Ground state of 24 particles with the Yukawa repulsion exp(−2r)/r on a ring torus

24 identical classical particles lie on the torus (ρ − 2)² + z² = 1 (ρ is the distance from the z axis). Each of the 276 pairs adds v = exp(−2r)/r, with r the straight-line distance. Enclose the lowest energy E₀ over all configurations.

Bounds are rounded outwards (lower ones down, upper ones up). Gaps come from the printed bounds.

The tangent in r² at r = 4.33 gives v ≥ 0.00023344 − 1.0316×10⁻⁵r² (rounded outwards). All points lie in a ball of squared radius 9, so Σ_pairs r² ≤ 5184, and E₀ ≥ 0.01. A regular 24-gon at ρ = 3 has the distances 0.783, 1.553, 2.296, 3, 3.653, 4.243, 4.76, 5.196, 5.543, 5.796, 5.949, 6. Unrounded, they give v = 0.2666, 0.02884, 0.004412, 0.0008263, 0.0001840, 4.867×10⁻⁵, 1.541×10⁻⁵, 5.902×10⁻⁶, 2.763×10⁻⁶, 1.596×10⁻⁶, 1.145×10⁻⁶, 1.024×10⁻⁶, so E₀ ≤ 7.23.

The best of 600 numerical descents (point group C2), with its particles grouped by place on the meridian, and with distances and energies from the unrounded positions:
particles | ρ | z | azimuths φ (°) | nearest r | Σv within
2 | 1.24 to 1.32 | 0.65 to 0.73 | 75 300 | 1.69 to 1.7 | 0.0037
1 | 1.745 | 0.967 | 149 | 1.655 | 0
18 | 2.2 to 2.99 | −0.98 to 0.98 | 0 19 44 54 77 102 109 136 170 197 203 228 252 261 286 305 320 345 | 1.62 to 1.76 | 0.6203
1 | 1.745 | −0.967 | 156 | 1.655 | 0
2 | 1.24 to 1.32 | −0.73 to −0.65 | 6 230 | 1.69 to 1.7 | 0.0037
Pairs between rows add 0.0137 (1 with 2), 0.1616 (1 with 3), 0.0028 (1 with 4), 0.0274 (1 with 5), 0.0729 (2 with 3), 0.0105 (2 with 4), 0.0028 (2 with 5), 0.0729 (3 with 4), 0.1616 (3 with 5), 0.0137 (4 with 5). The total, verified and rounded up, gives E₀ ≤ 1.168.

Let K(x, x′) = Σ_m K_m(s, s′) cos m(φ − φ′), s being the place on the meridian. If each K_m is a positive semidefinite form in a few functions of s, then Σ_ij K, with i = j included, is a sum of squares. Subtracting it and sharing the one-body terms among the pairs gives E₀ ≥ 276 min [v − 2K(x, x′) + W(x) + W(x′)] with W = −K(x, x)/23. With functions adapted to the trial configuration above, a semidefinite program picks K at sampled positions, and the minimum is then bounded rigorously on small cells that cover all positions. Its dual, the relaxed optimum, is a pair distribution that no configuration need have. The table gives its (uncertified) particle count and mean z in zones cut midway between the rows above. Gaps are relative to 24a|v′(a)| = 2.26, with a = 1.66 the median nearest distance.
functions for m = 0, 1, … | relaxed optimum | lower bound | gap | seconds
4 3 1 1 | 0.31 at 0.15, 0.87 at 0.93, 21.39 at 0.01, 1.08 at −0.94, 0.35 at −0.24 | 0.353 | 36% | 6.9
6 4 3 2 1 1 | 1.58 at 0.56, 0.45 at 0.96, 19.71 at 0.02, 0.96 at −0.96, 1.3 at −0.62 | 0.768 | 18% | 7.7
8 6 5 4 3 2 2 1 1 | 1.62 at 0.74, 1.84 at 0.95, 16.76 at ≈0, 2.39 at −0.96, 1.39 at −0.56 | 1.084 | 3.7% | 7.8
10 9 9 7 6 5 4 3 3 2 1 1 | 2.29 at 0.73, 1.01 at 0.95, 17.34 at ≈0, 1.04 at −0.95, 2.32 at −0.72 | 1.138 | 1.3% | 10
12 11 11 11 9 9 7 6 5 4 3 3 2 2 1 | 2.17 at 0.7, 0.77 at 0.96, 18.06 at ≈0, 0.79 at −0.96, 2.21 at −0.7 | 1.146 | 0.97% | 19

Of the best kernel's gap of 0.022 (with shares from unrounded values), 23% is the trial's Σ_ij K, led by m = 1 (6%) and m = 2 (6%). Passing from sampled positions to whole cells loses 12%, and the rest is pairs above the minimum.

In all, 1.146 ≤ E₀ ≤ 1.168, a gap of 0.97% against the tangent's 51%.